The Hartree–Fock weight in disulfane, from energy moments

Disulfane, HSSH, is a chain H–S–S–H with dihedral angle τ (0° is cis), with its middle bond along z. It has S–H = 1.36 Å, S–S = 2.10 Å, ∠HSS = 98° and τ = 90°. Ĥ is the Coulomb Hamiltonian of 14 electrons (20 more are frozen) in 10 orbitals: 6a² 6b² 7a² 7b² 8a² 8b² 9a² of Hartree–Fock (RHF) in cc-pVDZ, and the 3 virtual combinations closest to the STO-3G space. Its rounded integrals define a finite-basis problem, not the continuum one. Energies are in mEh, with totals counted from E(RHF) = −796.223 Eh. The Fock levels are 6a −1049 (89% on S), 6b −886 (79% on S), 7a −590 (65% on S), 7b −546 (76% on S), 8a −473 (100% on S), 8b −385 (95% on S), 9a −382 (96% on S), 9b 221 (100% on S), 10a 388 and 10b 391 (51% on H). Percentages are uncertified weights of orbitals on sets of like atoms and, below, of vectors in excitations i → a of the RHF determinant (only the largest are listed).

ψ is the lowest of 2500 ¹A states (in C₂), with energy E₀. Bound w = |⟨Φ|ψ⟩|², for the RHF determinant Φ, from its Lanczos coefficients a_k (diagonal) and b_k, which encode its energy moments, and a sharp floor under the second level. Bounds are rounded outwards. Widths are taken from the printed bounds; other table entries, intermediate steps and diagnostics use unrounded values.

As exceptions, (V/D)², the share of the variance and the share of the slack come from the printed numbers.

The second ¹A level (92% 8b → 9b), rounded down, is β = 218. A verified Cholesky factorization of Ĥ − β plus a rank-one term proves that only ψ lies below it (this step needs the whole matrix, and is not timed below). So w is Φ's whole weight below 218. These are the heaviest excitations in ψ, each with the norm V and mean energy D of its part of ĤΦ, and the first-order weight (V/D)² (all uncertified):
excitation | coupling V | energy D | (V/D)² | weight in ψ
8a² → 9b² | 78 | 819 | 0.0091 | 0.0072
7a 7b → 10a 10b | 94 | 1613 | 0.0034 | 0.0055
7a 8a → 9b² | 52 | 907 | 0.0033 | 0.0031
7a² → 10a² | 56 | 1406 | 0.0016 | 0.0018
6b 7a → 10a 10b | 58 | 1926 | 0.00091 | 0.0016

Their V² make up 34% of the variance, b₁² = 268.31². With a₁ = 0, Cantelli's inequality gives w ≥ 218²/(218² + 268.31²) ≈ 0.397. Next, a₂ = 1394.51, so the Ritz values are 697.255 ∓ √(697.255² + 268.31²) = −49.84 and 1444.35. As E₀ is below the first, averaging (Ĥ − 1444.35)² in Φ gives w ≤ (268.31² + 1444.35²)/1494.19² ≈ 0.967 (Gauss). For the other side, the pivots of the Lanczos matrix minus β start from d₁ = −218, with d₂ = 1394.51 − 218 + 268.31²/218 = 1506.7. Closing the chain with a* = β + b₂²/d₂ = 218 + 505.82²/1506.7 = 387.8 makes β an eigenvalue, with the levels −78, 218 and 1642.3 (Gauss–Radau) and the lowest eigenvector (1, −0.2906, 0.3156). No spectrum with these moments has less weight below β (Chebyshev–Markov–Stieltjes), so w ≥ 1/(1 + 0.2906² + 0.3156²) ≈ 0.844.

Repeating this for 9 steps (23 ms to find a_k and b_k), the lowest levels also enclose E₀ (Lehmann, Ritz). The last column uses the uncertified w = 0.95495:
k | a_k | b_k | d_k | a* | E₀ ≥ | E₀ ≤ | w ≥ | w ≤ | width/(1 − w)
1 | 0 | 268 | −218 | −112 | −330.3 | 0 | 0.397 | 1 | 13
2 | 1395 | 506 | 1507 | 388 | −78.0 | −49.8 | 0.844 | 0.967 | 2.7
3 | 2043 | 856 | 1655 | 661 | −59.2 | −54.2 | 0.931 | 0.959 | 0.62
4 | 2474 | 1069 | 1813 | 849 | −56.2 | −55.0 | 0.9488 | 0.9563 | 0.17
5 | 2678 | 1291 | 1829 | 1129 | −55.56 | −55.22 | 0.9529 | 0.9556 | 0.060
6 | 2961 | 1248 | 1833 | 1068 | −55.386 | −55.286 | 0.95428 | 0.95518 | 0.020
7 | 2983 | 1447 | 1916 | 1311 | −55.339 | −55.304 | 0.95471 | 0.95506 | 0.0078
8 | 2880 | 1347 | 1569 | 1374 | −55.326 | −55.312 | 0.95484 | 0.95500 | 0.0036
9 | 3165 | 1408 | 1791 | 1325 | −55.3205 | −55.3155 | 0.954907 | 0.954970 | 0.0014

At k = 3, 86% of the slack is in the lower bound, whose spectrum puts 0.034 at 218. The true second level has 2.3×10⁻⁶, and the heaviest excited levels have 0.0016 at 796 (15% 8a 8b → 9b 10a), 0.0020 at 802 (19% 8a² → 9b²) and 0.0063 at 1213 (12% 7a 7b → 10a 10b), uncertified. Lowering β to 81 or −1 would leave w ≥ 0.871 or 0.608. Knowing E₀ = −55.32 would give Eckart's w ≥ 218/273.32 ≈ 0.797, and Gordon's w ≤ 1/(1 + (55.32/268.31)²) ≈ 0.960, and then [0.940, 0.956] at k = 2, [0.9523, 0.9553] at k = 3 and [0.95431, 0.95505] at k = 4.

Varying S–S, with new orbitals each time:
S–S | b₁ | a₂ | b₂ | β | w ≥ (Cantelli) | w at k = 2 | w later | heaviest excitation
1.80 Å | 265 | 1538 | 542 | 348 | 0.632 | [0.911, 0.973] | [0.9617, 0.9648] at k = 4 | 0.27% 7a 7b → 9b 10a
2.10 Å | 268 | 1395 | 506 | 218 | 0.397 | [0.844, 0.967] | [0.9529, 0.9556] at k = 5 | 0.72% 8a² → 9b²
2.50 Å | 273 | 1261 | 552 | 81 | 0.081 | [0.551, 0.959] | [0.9242, 0.9266] at k = 7 | 3.1% 8a² → 9b²
2.80 Å | 276 | 1195 | 593 | 15 | 0.002 | [0.221, 0.954] | [0.8849, 0.8892] at k = 8 | 3.7% 9a² → 9b²
3.40 Å | 285 | 1105 | 653 | −63 | none | [0, 0.945] | [0.7885, 0.7925] at k = 11 | 18% 9a² → 9b²

So w falls at each step from 1.80 Å to 3.40 Å.